A lower bound from overlapping impurity models for a C₁₄H₁₄ non-Kekulé diradical with one hexagon in the Hubbard model

The molecule is C₁₄H₁₄, with the SMILES [CH2]C=C(C([CH2])=C)c1ccc(C=C)cc1. Its 14 carbons, numbered in that order, have one π orbital each, and the 14 bonds are 1–2–3–4–5, 7–8–9–10–11–12, 13–14, 3–7, 4–6, 7–14 and 10–13. The Hamiltonian is H = −t Σ hᵢⱼ + U Σ nᵢ↑nᵢ↓, where hᵢⱼ = Σσ (c†ᵢσ cⱼσ + h.c.) hops along a bond. Here t = 1 and U = 4, so energies are in units of t.

We bound E₀, the lowest energy of this finite lattice model with 14 π electrons, by writing H as small impurity models plus free electrons.

Bounds are rounded outwards (lower ones down, upper ones up). Gaps and their percentages come from the printed numbers.

The Hückel levels are ±2.305, ±1.959, ±1.414, ±1.156, ±1, ±0.717 and 0 (twice), so 14 free electrons leave an open shell, with two in the two orbitals at 0. The best determinant found, with Sᶻ = 1, gives −6.478 and a matrix-product state of bond dimension 320 gives E₀ ≤ −7.921. The difference, 1.443, serves as the correlation energy.

Let P be the spin-summed density matrix of free electrons at a temperature τ. For τ = 1, the best of seven tried for single atoms, the chemical potential is 0.00 and the occupations, each rounded from its full value, are 1.82, 1.75, 1.61, 1.52, 1.46, 1.34, 1.00 (×2), 0.66, 0.54, 0.48, 0.39, 0.25 and 0.18. In P, atom i is tied to just one other orbital, its bath fᵢ ∝ Σ Pᵢⱼcⱼ over j ≠ i. Since 4n↑n↓ = 2(n − 1)² + 2(n − 1), we take from H, for each atom, the two-orbital piece 2(nᵢ − 1)² − vΣσ(c†ᵢσfᵢσ + h.c.), with fᵢ normalized. What remains has no interaction, and the lowest energies of all the parts add up to a lower bound, although the fᵢ overlap. A piece's lowest energy is 1 − √(1 + 4v²). Below, fᵢ is row i of 100P, rounded and without its smallest entries, for the first of the equivalent atoms; v is tuned; and the slack is the piece's mean in the symmetry-averaged trial state less its bound.

atoms | fᵢ ∝ | v | energy ≥ | slack
1 | 43c₂ − 3c₄ − 3c₇ | 0.43 | −0.3190 | 0.067
2 | 43c₁ + 38c₃ − 3c₅ − 3c₆ − 2c₈ − 2c₁₄ | 0.66 | −0.6561 | 0.096
3 | 38c₂ + 36c₄ + 36c₇ − 2c₉ − 2c₁₃ | 0.67 | −0.6721 | 0.223
4 | 41c₅ + 41c₆ + 36c₃ − 3c₁ − 2c₈ − 2c₁₄ | 0.89 | −1.0417 | 0.147
5, 6 | 41c₄ − 3c₂ − 2c₇ | 0.4 | −0.2807 | 0.113
7 | 39c₈ + 39c₁₄ + 36c₃ − 5c₁₀ − 3c₁ − 2c₅ − 2c₆ | 0.75 | −0.8028 | 0.149
8, 14 | 41c₉ + 39c₇ − 5c₁₃ − 2c₂ − 2c₄ − 2c₁₁ | 0.59 | −0.5468 | 0.111
9, 13 | 41c₈ + 38c₁₀ − 5c₁₄ − 3c₁₂ − 2c₃ | 0.64 | −0.6244 | 0.105
10 | 38c₉ + 38c₁₁ + 38c₁₃ − 5c₇ | 0.68 | −0.6881 | 0.157
11 | 44c₁₂ + 38c₁₀ − 2c₈ − 2c₁₄ | 0.73 | −0.7697 | 0.114
12 | 44c₁₁ − 3c₉ − 3c₁₃ | 0.38 | −0.2561 | 0.041

The 14 pieces add up to at least −8.1094. H's one-body matrix less theirs has eigenvalues e = ±0.5080, ±0.2858, ±0.0727, ±0.0131, ±0.0018, ±0.0003 and 0 (twice), and the remainder is Σ e(n − 1) over those orbitals. With 14 electrons Σ e(n − 1) is at least −1.764, so E₀ ≥ −1.764 − 8.1094 = −9.8734. The 14 pieces' slacks add up to 1.652, which is 85% of the 1.9524 between this and the upper bound.

With P unrounded, τ sets how far the baths reach. A piece can also be a bond with its baths (orthogonalized to it and each other), any one-body terms and tuned shares of U. Each bound is found and verified in about 0.2 s for atoms and 0.7 s for bonds, and gaps are shares of the correlation energy.

τ | neighbours' share of Σ Pᵢⱼ², i ≠ j | E₀ ≥ from 14 atoms | gap | E₀ ≥ from 14 bonds | gap
0.1 | 91% | −10.541 | 182% | −9.169 | 86%
0.2 | 92% | −10.459 | 176% | −9.131 | 84%
0.3 | 93% | −10.285 | 164% | −9.034 | 77%
0.5 | 96% | −9.998 | 144% | −8.805 | 61%
0.7 | 98% | −9.877 | 136% | −8.641 | 50%
1 | 99% | −9.851 | 134% | −8.521 | 42%
2 | 99.9% | −9.937 | 140% | −8.657 | 51%

At τ = 1, the 18 connected triples with their baths (up to six orbitals, 27 s) give E₀ ≥ −8.258, a gap of 23%. Without baths, the bounds and gaps are −17.102 (636%) for atoms, −13.527 (388%) for bonds, −10.423 (173%) for triples and −8.967 (72%) for connected sets of four. At best, −8.258 ≤ E₀ ≤ −7.921. At other U, the best of those temperatures give:

U | best determinant | E₀ ≤ | τ | E₀ ≥ from atoms | gap | τ | E₀ ≥ from bonds | gap
0.5 | −15.462 | −15.519 | 0.2 | −15.859 | 596% | 0.2 | −15.629 | 193%
1 | −13.840 | −14.065 | 0.3 | −14.720 | 291% | 0.3 | −14.295 | 102%
2 | −10.705 | −11.538 | 0.5 | −12.770 | 148% | 0.7 | −11.947 | 49%
8 | −3.430 | −4.502 | 2 | −6.320 | 170% | 2 | −5.027 | 49%